The C5–C6 π bond order in chlorobenzene from density matrices under an energy cap

Chlorobenzene, C₆H₅Cl, is the planar ring C(Cl)–CH–CH–CH–CH–CH, numbered 1 to 6 in that order, with Cl7 on C1. The ring atoms lie on a circle in the yz plane, with z pointing from its centre to C1 and numbers increasing from +z towards +y, and outside bonds are radial. Its bonds, and their symmetric copies, are C1–C2 = 1.40, C2–C3 = 1.40, C3–C4 = 1.40, C1–Cl7 = 1.75 and C–H = 1.09 Å. Ĥ is the Coulomb Hamiltonian of 8 π electrons (50 more are frozen) in 7 orbitals: π₁² π₂² π₃² π₄² of Hartree–Fock (RHF) in cc-pVDZ, and the 3 virtual π combinations closest to the STO-3G space. Its rounded integrals define a finite-basis problem, not the continuum one. Energies are in mEh, with totals counted from E(RHF) = −689.641 Eh. The Fock levels are π₁ −540 (26% each on C1 and Cl7), π₂ −467 (58% on Cl7), π₃ −349, π₄ −335 (29% on C4), π₅ 219, π₆ 224 and π₇ 445. Percentages are uncertified weights of orbitals on atoms and, below, of vectors in excitations i → a of the RHF determinant (only the largest are listed).

ψ is the lowest of 260 ¹A₁ states (in C₂v), and A is the C5–C6 π bond order, ½(u†v + v†u) summed over spin, for their atomic p_x orbitals u and v, averaged over its C₂v images. Operators are projected on these states. Atomic orbitals are the valence STO-3G functions, projected on the active orbitals and Löwdin-orthogonalized. Enclose ⟨A⟩ in ψ by semidefinite programs over the 365 elements of the one- and two-electron density matrices, given the electron number N, the spin S and an upper bound U on the energy. Bounds are rounded outwards. Widths are taken from the printed bounds; other table entries, intermediate steps and diagnostics use unrounded values.

The one-electron matrix of A has the rounded eigenvalues −0.25 (×2), 0 (×3), 0.25 (×2). Filling the unrounded ones from either end with 4 pairs gives A₋ = −1 ≤ A ≤ A₊ = 1. Shell by shell, RHF gives 2×0.1015 (π₁) + 2×0.0574 (π₂) + 2×0.2500 (π₃) − 2×0.0746 (π₄) ≈ 0.669. Every state has ⟨O†O⟩ ≥ 0 for O ~ aa (D), a†a† (Q) and a†a (G), and ⟨O†O + OO†⟩ ≥ 0 for aaa (T1) and a†aa (T2). For O ~ a†a that keep its spin and spatial symmetry, the eigenstate ψ also obeys 11 Brillouin equations ⟨[Ĥ, O]⟩ = 0 (B) and, being the lowest, stability, ⟨[O†, [Ĥ, O]]⟩ ≥ 0 (St). So ⟨A⟩ lies between the extremes of A over all density matrices that pass these tests and have ⟨Ĥ⟩ ≤ U; no gap is needed. With U = −67.22, from full CI, verified dual solutions give these intervals, whose widths are in units of 0.0372, the distance from RHF's 0.6685 to the uncertified true 0.6313:
conditions | largest block | seconds | energy ≥ | ⟨A⟩ | width
D and occupations ≤ 2 | 18 | 0.38 | −1854 | [A₋, A₊] | 54
DQ | 18 | 0.56 | −302 | [−0.17, 0.86] | 28
DQG | 29 | 1.1 | −79 | [0.53, 0.71] | 4.8
DQG + B | 29 | 1.1 | −79 | [0.55, 0.69] | 3.8
DQG + T1 + T2 | 185 | 27 | −67.57 | [0.615, 0.647] | 0.86
DQG + T1 + T2 + B | 185 | 27 | −67.57 | [0.620, 0.641] | 0.56

B removes 22% of the DQG width. It cannot raise the energy bound, since the relaxed set is closed under orbital rotations. T1 and T2 take the distance from that bound to U from 11.78 to 0.35, for which a square-root law predicts a width of 0.18×√(0.35/11.78) ≈ 0.031; it is 0.032. Keeping occupations between 0 and 2, DQG + B gives [0.54, 0.69] without D, [0.54, 0.69] without Q and [−0.17, 0.82] without G.

On states of this N and S, with the squares O†O sorted by O's spin, the DQG certificates read, with rounded multipliers, A − 0.53 ⪰ 0.00437(U − Ĥ) + squares, whose mean in ψ includes 37% from singlet G, 25% from triplet G and 17% from singlet D; and 0.71 − A ⪰ 0.00365(U − Ĥ) + squares, whose mean in ψ includes 29% from triplet G, 25% from singlet G and 17% from triplet Q. DQG's extreme one-electron density matrices (uncertified) differ most in:
element | of A | at the minimum | in ψ | at the maximum
π₄–π₇ | 0.112 | −0.106 | 7×10⁻⁶ | 0.123
π₁–π₅ | 0.092 | −0.082 | 0.003 | 0.106
π₂–π₅ | 0.074 | −0.081 | −0.003 | 0.085
π₆ | −0.25 | 0.157 | 0.079 | 0.049
The minimum has |⟨[Ĥ, O]⟩| = 99 for the rotation of π₄ into π₇, and a violated doublet T2 condition, led by a†(π₇) a(π₇) a(π₃). The maximum has |⟨[Ĥ, O]⟩| = 110 for the rotation of π₄ into π₇, and a violated doublet T2 condition, led by a†(π₆) a(π₇) a(π₃).

Looser caps give these intervals, beside the extremes over genuine states under the same cap:
cap U | all ¹A₁ states (uncertified) | DQG | DQG + B | DQG + B + St
none | – | [A₋, A₊] | [−1.00, 1.00] | [−0.10, 0.93]
0 (RHF) | [0.37, 0.83] | [0.34, 0.84] | [0.39, 0.77] | [0.39, 0.77]
−63.2 (CISD) | [0.58, 0.68] | [0.51, 0.73] | [0.54, 0.69] | [0.54, 0.69]
−67.22 (full CI) | [0.6286, 0.6340] | [0.53, 0.71] | [0.55, 0.69] | [0.55, 0.69]

Under the RHF cap, DQG + B gives a narrower interval than perfect knowledge of which density matrices belong to states would. With no cap, B and St leave 52% of DQG's interval, and B alone 100%. The RHF value, 0.6685, is first excluded by DQG + T1 + T2, and DQG + T1 + T2 + B proves that correlation in this space lowers ⟨A⟩ by 0.027 to 0.049.